An undecomino in the magnetic field B = 2

· · ■ ■
■ ■ ■ ·
■ ■ ■ ·
■ ■ ■ ·

These unit squares have the origin at the picture's lower left corner. Bound the lowest eigenvalue λ₁ of the continuum (−i∇ − A)², with curl A = B and hard walls.

Bounds, including that on |A|, are rounded outwards (lower ones down, upper ones up). Percentages come from the printed bounds.

The flux is 2×11/2π = 3.50 quanta. Take A = B(0.1x − 0.5y + 0.7, 0.5x − 0.1y − 0.7).

hull corner | A/B | squared
(0, 0) | (0.7, −0.7) | 0.98
(3, 0) | (1, 0.8) | 1.64
(4, 3) | (−0.4, 1) | 1.16
(4, 4) | (−0.9, 0.9) | 1.62
(2, 4) | (−1.1, −0.1) | 1.22
(0, 3) | (−0.8, −1) | 1.64

So |A| ≤ 1.29B, and by the triangle inequality no √λₙ moves faster than 1.29 per unit of B. If the bound so carried for level n exceeds Ritz value n − 1, Lehmann–Goerisch restores tight lower bounds below n. Each step thus spends at least one level. At B = 0, where Lehmann–Goerisch starts the chain from Liu's bound on a higher level, 2.1702 ≤ λ₁ ≤ 2.1703. Each row carries one bound to the next field, checks it against the Ritz value below it, and encloses λ₁ there.

at the old B | new B | carried bound | Ritz | λ₁
λ₂₉ ≥ 41.44 | 0.02 | (√41.44 − 0.0258)² ≥ 41.10 | λ₂₈ ≤ 40.60 | 2.170 to 2.171
λ₂₇ ≥ 39.59 | 0.06 | (√39.59 − 0.0516)² ≥ 38.94 | λ₂₆ ≤ 37.96 | 2.170 to 2.171
λ₂₅ ≥ 36.80 | 0.12 | (√36.80 − 0.0774)² ≥ 35.86 | λ₂₄ ≤ 35.31 | 2.172 to 2.173
λ₂₄ ≥ 35.01 | 0.2 | (√35.01 − 0.1032)² ≥ 33.79 | λ₂₃ ≤ 33.02 | 2.176 to 2.177
λ₂₃ ≥ 32.77 | 0.22 | (√32.77 − 0.0258)² ≥ 32.47 | λ₂₂ ≤ 31.86 | 2.177 to 2.178
λ₂₁ ≥ 30.97 | 0.26 | (√30.97 − 0.0516)² ≥ 30.39 | λ₂₀ ≤ 29.80 | 2.180 to 2.181
λ₂₀ ≥ 29.61 | 0.3 | (√29.61 − 0.0516)² ≥ 29.05 | λ₁₉ ≤ 28.56 | 2.183 to 2.184
λ₁₈ ≥ 28.06 | 0.36 | (√28.06 − 0.0774)² ≥ 27.24 | λ₁₇ ≤ 26.92 | 2.189 to 2.190
λ₁₇ ≥ 26.76 | 0.46 | (√26.76 − 0.129)² ≥ 25.44 | λ₁₆ ≤ 25.15 | 2.200 to 2.201
λ₁₆ ≥ 25.04 | 0.62 | (√25.04 − 0.2064)² ≥ 23.01 | λ₁₅ ≤ 22.76 | 2.225 to 2.226
λ₁₅ ≥ 22.67 | 0.72 | (√22.67 − 0.129)² ≥ 21.45 | λ₁₄ ≤ 21.28 | 2.245 to 2.246
λ₁₄ ≥ 21.18 | 0.86 | (√21.18 − 0.1806)² ≥ 19.55 | λ₁₃ ≤ 19.42 | 2.276 to 2.277
λ₁₂ ≥ 19.14 | 0.94 | (√19.14 − 0.1032)² ≥ 18.24 | λ₁₁ ≤ 18.11 | 2.297 to 2.298
λ₁₁ ≥ 18.06 | 1.04 | (√18.06 − 0.129)² ≥ 16.98 | λ₁₀ ≤ 16.73 | 2.325 to 2.326
λ₁₀ ≥ 16.70 | 1.2 | (√16.70 − 0.2064)² ≥ 15.05 | λ₉ ≤ 14.81 | 2.376 to 2.377
λ₉ ≥ 14.77 | 1.36 | (√14.77 − 0.2064)² ≥ 13.22 | λ₈ ≤ 13.12 | 2.433 to 2.434
λ₈ ≥ 13.10 | 1.52 | (√13.10 − 0.2064)² ≥ 11.64 | λ₇ ≤ 11.47 | 2.497 to 2.498
λ₆ ≥ 11.27 | 1.72 | (√11.27 − 0.258)² ≥ 9.604 | λ₅ ≤ 9.462 | 2.586 to 2.587
λ₅ ≥ 9.375 | 1.92 | (√9.375 − 0.258)² ≥ 7.861 | λ₄ ≤ 7.795 | 2.685 to 2.686
λ₄ ≥ 7.772 | 2 | (√7.772 − 0.1032)² ≥ 7.207 | λ₃ ≤ 6.651 | 2.72786 to 2.72791

After 20 steps with 1091 quintic functions (9.5 s), 2.72786 ≤ λ₁ ≤ 2.72791, a width of 0.0090% of the magnetic shift, which is about 2.72791 − 2.1702 = 0.55771. Also 4.328 ≤ λ₂ ≤ 4.329 and 6.646 ≤ λ₃ ≤ 6.651. The Landau bound λ₁ ≥ B reaches 73% of λ₁, and the diamagnetic bound, which is the field-free 2.1702, reaches 80%. Uncertified, the field-free state has the position covariance C ≈ [0.298, 0.009; 0.009, 0.304], so its shift B² det C/tr C ≈ 0.601 in the best linear gauge is 1.08 times the true one.